Which solvable potential comes closest to a Song–Lin-type potential for strangeonium?

In the continuum in three dimensions, H = −2∇² + V(r), in GeV and GeV⁻¹, for two quarks of mass 0.5, with V(r) = −0.9/√r + 0.5√r. With n radial nodes, bound the levels (n = 0, ℓ = 0), (n = 1, ℓ = 0), (n = 0, ℓ = 2) and (n = 2, ℓ = 0) by pointwise comparison with solvable potentials. Errors, in brackets, are relative to the kinetic energy.

Bounds are rounded outwards (lower ones down, upper ones up). Errors and the gap come from the printed numbers.

Let U be V plus the centrifugal term. If U − W ≥ c everywhere, min–max puts each level above c plus W's level, and U − W ≤ c puts it below. Each c is proved in interval arithmetic, for rounded parameters. Only some of the forms tried are listed. On each side the last is the best, leaving aside any that barely improves on a simpler one. Errors are measured from the middle of the node count's interval.

For n = 0, ℓ = 0, U = −0.9/√r + 0.5√r, and a validated node count gives 0.6847 < E < 0.6848, with a kinetic energy near 0.357.
- The Coulomb form, W = 2[s(s − 1)/r² − b/r], has the level 2[−b²/(2n + 2s)²]. With s = 1 and b = 0.821: W = −1.642/r and U − W ≥ 0.8777, tightest at r ≈ 2.4. Adding 2[−(0.821/2)²] ≈ −0.3370 gives E ≥ 0.540 (41%).
- The Pöschl–Teller form, W = 2[α²s(s − 1)/sinh²(αr) − α²b(b + 1) sech²(αr)], has the level 2[−α²(b − s − 2n)²] if b > s + 2n. With α = 0.29, s = 0.84 and b = 2.19: W = −0.02260608/sinh²(0.29r) − 1.17506202 sech²(0.29r) and U − W ≥ 0.9427, tightest at r ≈ 1.0 and 4.2. Adding 2[−(0.29·1.35)²] ≈ −0.3065 gives E ≥ 0.636 (14%).
- From below, the search found no gain from moving s away from 1 in the Coulomb form.
- The oscillator form, W = 2[s(s − 1)/r² + b²r²], has the level 2[b(4n + 2s + 1)]. With s = 1 and b = 0.118: W = 0.027848r² and U − W ≤ 0.1135, tightest at r ≈ 3.6. Adding 2[0.118·3] ≈ 0.7080 gives E ≤ 0.822 (38%).
- The trigonometric Rosen–Morse form, W = 2[s(s − 1)α²/sin²(αr) − bα cot(αr)], has the level 2[−b²/(2n + 2s)² + α²(n + s)²] inside a wall at π/α. With α = 0.31, s = 1.24 and b = 0.868: W = 0.05719872/sin²(0.31r) − 0.53816 cot(0.31r) and U − W ≤ 0.673, tightest at r ≈ 1.2 and 4.5. Adding 2[0.3844² − (0.868/2.48)²] ≈ 0.0505 gives E ≤ 0.724 (11%).
- From above, the search found no gain from moving s away from 1 in the oscillator form.
The gap is 25%. This is how far the two best curves lie from U:
r | 0.78 | 1.7 | 3.1 | 4.9 | 7.2
probability inside r | 2% | 15% | 51% | 85% | 98%
Pöschl–Teller, below | 0.0311 | 0.0349 | 0.0210 | 0.0082 | 0.1350
trigonometric Rosen–Morse, above | 0.0660 | 0.0126 | 0.0130 | 0.0022 | 0.1773

For n = 1, ℓ = 0, U = −0.9/√r + 0.5√r, and a validated node count gives 1.2994 < E < 1.2995, with a kinetic energy near 0.417.
- Coulomb, with s = 1 and b = 1.74: W = −3.48/r and U − W ≥ 1.4092, tightest at r ≈ 4.6. Adding 2[−(1.74/4)²] ≈ −0.3785 gives E ≥ 1.030 (65%).
- Pöschl–Teller, with α = 0.17, s = 0.79 and b = 4.76: W = −0.00958902/sinh²(0.17r) − 1.58473728 sech²(0.17r) and U − W ≥ 1.4663, tightest at r ≈ 1.1 and 8.1. Adding 2[−(0.17·1.97)²] ≈ −0.22432 gives E ≥ 1.241 (14%).
- Oscillator, with s = 1 and b = 0.0611: W = 0.00746642r² and U − W ≤ 0.6208, tightest at r ≈ 7.6. Adding 2[0.0611·7] ≈ 0.8554 gives E ≤ 1.477 (43%).
- Trigonometric Rosen–Morse, with α = 0.19, s = 1.45 and b = 1.38: W = 0.0471105/sin²(0.19r) − 0.5244 cot(0.19r) and U − W ≤ 1.0791, tightest at r ≈ 1.4 and 8.8. Adding 2[0.4655² − (1.38/4.9)²] ≈ 0.2747 gives E ≤ 1.354 (13%).

For n = 0, ℓ = 2, U = −0.9/√r + 0.5√r + 12/r², and a validated node count gives 1.41645 < E < 1.41646, with a kinetic energy near 0.421.
- Coulomb, with s = 3 and b = 2.7: W = 12/r² − 5.4/r and U − W ≥ 1.7523, tightest at r ≈ 6.6. Adding 2[−(2.7/6)²] ≈ −0.4050 gives E ≥ 1.347 (16%).
- Pöschl–Teller, with α = 0.1, s = 2.63 and b = 7.56: W = 0.085738/sinh²(0.1r) − 1.294272 sech²(0.1r) and U − W ≥ 1.89693, tightest at r ≈ 4.6 and 9.2. Adding 2[−(0.1·4.93)²] ≈ −0.48610 gives E ≥ 1.4108 (1.3%).
- Oscillator, with s = 3 and b = 0.061: W = 12/r² + 0.007442r² and U − W ≤ 0.6222, tightest at r ≈ 7.6. Adding 2[0.061·7] ≈ 0.8540 gives E ≤ 1.477 (14%).
- Trigonometric Rosen–Morse, with α = 0.12, s = 3.69 and b = 3.06: W = 0.28587168/sin²(0.12r) − 0.7344 cot(0.12r) and U − W ≤ 1.37334, tightest at r ≈ 4.6 and 9.5. Adding 2[0.4428² − (3.06/7.38)²] ≈ 0.04830 gives E ≤ 1.4217 (1.2%).

For n = 2, ℓ = 0, U = −0.9/√r + 0.5√r, and a validated node count gives 1.6904 < E < 1.6905, with a kinetic energy near 0.469.
- Pöschl–Teller, with α = 0.12, s = 0.75 and b = 7.68: W = −0.0054/sinh²(0.12r) − 1.91987712 sech²(0.12r) and U − W ≥ 1.86, tightest at r ≈ 1.1 and 12. Adding 2[−(0.12·2.93)²] ≈ −0.2472 gives E ≥ 1.612 (17%).
- Oscillator, with s = 1 and b = 0.0442: W = 0.00390728r² and U − W ≤ 0.9143, tightest at r ≈ 11. Adding 2[0.0442·11] ≈ 0.9724 gives E ≤ 1.887 (42%).
- Trigonometric Rosen–Morse, with α = 0.14, s = 1.67 and b = 1.9: W = 0.04386088/sin²(0.14r) − 0.532 cot(0.14r) and U − W ≤ 1.3717, tightest at r ≈ 1.6 and 13. Adding 2[0.5138² − (1.9/7.34)²] ≈ 0.3940 gives E ≤ 1.766 (16%).

By these comparisons, the step from (n = 1, ℓ = 0) up to (n = 0, ℓ = 2) is between 0.05 and 0.19, which proves their order.